Quantum Max Cut on a 4-regular bipartite graph with 14 vertices and 28 edges, with weights

On 14 qubits, hᵢⱼ = (1 − SWAPᵢⱼ)/2 projects on a singlet. Bound the top eigenvalue λ of Σ w hᵢⱼ over the 28 edges:
w = 3 on 1–2, 1–4, 2–7, 3–8, 5–6, 5–12, 8–9, 9–10, 10–13, 11–14, 12–13
w = 2 on 3–4, 3–6, 4–5, 5–14, 6–7, 7–8, 8–11
w = 1 on 1–6, 1–12, 2–3, 2–9, 4–13, 7–10, 9–14, 10–11, 11–12, 13–14

Bounds are rounded outwards (lower ones down, upper ones up). Percentages come from the printed bounds, and the share of λ that the matching achieves is rounded down.

Any state's score bounds λ from below. A maximum cut, {1,3,5,7,9,11,13} | {2,4,6,8,10,12,14}, takes every edge, and scores 57/2 as a product state. Singlets on the matching 1–4, 2–7, 3–8, 5–6, 9–10, 11–14, 12–13 leave 1/4 on the other edges, and score 21 + 36/4 = 30.

From above, a star of d edges has Σh ≤ (d+1)/2, so the positive parts of 2⟨h⟩ − 1 form a fractional matching. Its dual, yᵢ + yⱼ ≥ w with y = 3 on {2,4,6,8,10,12,14} (0 elsewhere), gives λ ≤ (57 + 21)/2 = 39.

Squares of Hermitian operators are nonnegative, and expand by h² = h and {hᵢⱼ, hᵢₖ} = (hᵢⱼ + hᵢₖ − hⱼₖ)/2. Images are under (1 2)(3 6)(4 7)(5 8)(9 12)(10 13)(11 14).
  (5 − 3(h₁,₂ + h₁,₄) − (h₁,₆ + h₁,₁₂))² = 25 − 13.5(h₁,₂ + h₁,₄) − 5.5(h₁,₆ + h₁,₁₂) − 4.5h₂,₄ − 1.5(h₂,₆ + h₂,₁₂ + h₄,₆ + h₄,₁₂) − 0.5h₆,₁₂, weight 23, 2 images
  (9 − 5h₁,₂ − 6h₁,₄ − 2h₁,₆ − h₁,₁₂)² = 81 − 42.5h₁,₂ − 48h₁,₄ − 20h₁,₆ − 10.5h₁,₁₂ − 15h₂,₄ − 5h₂,₆ − 2.5h₂,₁₂ − 6h₄,₆ − 3h₄,₁₂ − h₆,₁₂, weight 3, 2 images
  (5 − 3h₁,₄ − 2(h₃,₄ + h₄,₅) − h₄,₁₃)² = 25 − 13.5h₁,₄ − 10(h₃,₄ + h₄,₅) − 5.5h₄,₁₃ − 3(h₁,₃ + h₁,₅) − 1.5h₁,₁₃ − 2h₃,₅ − (h₃,₁₃ + h₅,₁₃), weight 30, 2 images
  (7 − h₁,₆ − 3(h₃,₆ + h₆,₇) − 4h₅,₆)² = 49 − 8h₁,₆ − 21(h₃,₆ + h₆,₇) − 26h₅,₆ − 1.5(h₁,₃ + h₁,₇) − 2h₁,₅ − 6(h₃,₅ + h₅,₇) − 4.5h₃,₇, weight 14, 2 images
  (4 − 2(h₃,₈ + h₈,₉) − (h₇,₈ + h₈,₁₁))² = 16 − 8(h₃,₈ + h₈,₉) − 4.5(h₇,₈ + h₈,₁₁) − (h₃,₇ + h₃,₁₁ + h₇,₉ + h₉,₁₁) − 2h₃,₉ − 0.5h₇,₁₁, weight 66, 2 images
  (6 − (h₁,₁₂ + h₁₁,₁₂) − 3h₅,₁₂ − 4h₁₂,₁₃)² = 36 − 7(h₁,₁₂ + h₁₁,₁₂) − 18h₅,₁₂ − 22h₁₂,₁₃ − 1.5(h₁,₅ + h₅,₁₁) − 0.5h₁,₁₁ − 2(h₁,₁₃ + h₁₁,₁₃) − 6h₅,₁₃, weight 20, 2 images
  (7 − (h₄,₁₃ + h₁₃,₁₄) − 4(h₁₀,₁₃ + h₁₂,₁₃))² = 49 − 8.5(h₄,₁₃ + h₁₃,₁₄) − 28(h₁₀,₁₃ + h₁₂,₁₃) − 2(h₄,₁₀ + h₄,₁₂ + h₁₀,₁₄ + h₁₂,₁₄) − 0.5h₄,₁₄ − 8h₁₀,₁₂, weight 16, 2 images
  (10 − 4h₅,₁₄ − 2(h₉,₁₄ + h₁₃,₁₄) − 7h₁₁,₁₄)² = 100 − 42h₅,₁₄ − 23(h₉,₁₄ + h₁₃,₁₄) − 63h₁₁,₁₄ − 4(h₅,₉ + h₅,₁₃) − 14h₅,₁₁ − 7(h₉,₁₁ + h₁₁,₁₃) − 2h₉,₁₃, weight 7, 2 images
The weighted sum is ≥ 0, with constant 2×23×25 + 2×3×81 + 2×30×25 + 2×14×49 + 2×66×16 + 2×20×36 + 2×16×49 + 2×7×100 = 11028. Dropping non-edges, each coefficient of −h should reach 297w:
  1–2: 2×23×13.5 + 2×3×42.5 = 876, short by 15
  1–4, 2–7: 23×13.5 + 3×48 + 30×13.5 = 859.5, short by 31.5 each
  1–6, 2–3: 23×5.5 + 3×20 + 14×8 = 298.5
  1–12, 2–9: 23×5.5 + 3×10.5 + 20×7 = 298
  3–4, 6–7: 30×10 + 14×21 = 594
  3–6: 2×14×21 = 588, short by 6
  3–8, 5–6: 14×26 + 66×8 = 892
  4–5, 7–8: 30×10 + 66×4.5 = 597
  4–13, 7–10: 30×5.5 + 16×8.5 = 301
  5–12, 8–9: 66×8 + 20×18 = 888, short by 3 each
  5–14, 8–11: 66×4.5 + 7×42 = 591, short by 3 each
  9–10, 12–13: 20×22 + 16×28 = 888, short by 3 each
  9–14, 11–12: 20×7 + 7×23 = 301
  10–11, 13–14: 16×8.5 + 7×23 = 297
  10–13: 2×16×28 = 896
  11–14: 2×7×63 = 882, short by 9
Since h ≤ 1, λ ≤ (11028 + 111)/297 < 37.5051.

Diagonalization certifies 35.4936 ≤ λ ≤ 35.4937. Measured from the lower end, the stars are 9.9% off and these squares 5.7%. At level k of a hierarchy, a semidefinite program finds the best sum of squares of degree-k polynomials in Paulis or swaps:
  Pauli level 1 (49 moments): λ ≤ 57.0001, 61% off
  swap level 1 (1582 moments, 1 s): λ ≤ 35.9115, 1.2% off
  Pauli level 2 (1582 moments, 3 s): λ ≤ 35.6752, 0.51% off

Uncertified ⟨h⟩ at swap level 1 (in brackets, the top eigenstate), for one edge of each symmetry class: 0.66 (0.65) on 1–2, 0.73 (0.71) on 1–4, 0.50 (0.52) on 1–6, 0.48 (0.48) on 1–12, 0.61 (0.60) on 3–4, 0.63 (0.61) on 3–6, 0.66 (0.65) on 3–8, 0.55 (0.55) on 4–5, 0.48 (0.48) on 4–13, 0.66 (0.65) on 5–12, 0.53 (0.53) on 5–14, 0.72 (0.70) on 9–10, 0.49 (0.49) on 9–14, 0.49 (0.49) on 10–11, 0.66 (0.66) on 10–13, 0.82 (0.81) on 11–14.

By the printed squares alone, the matching achieves 30/37.5051 ≥ 79.9% of λ.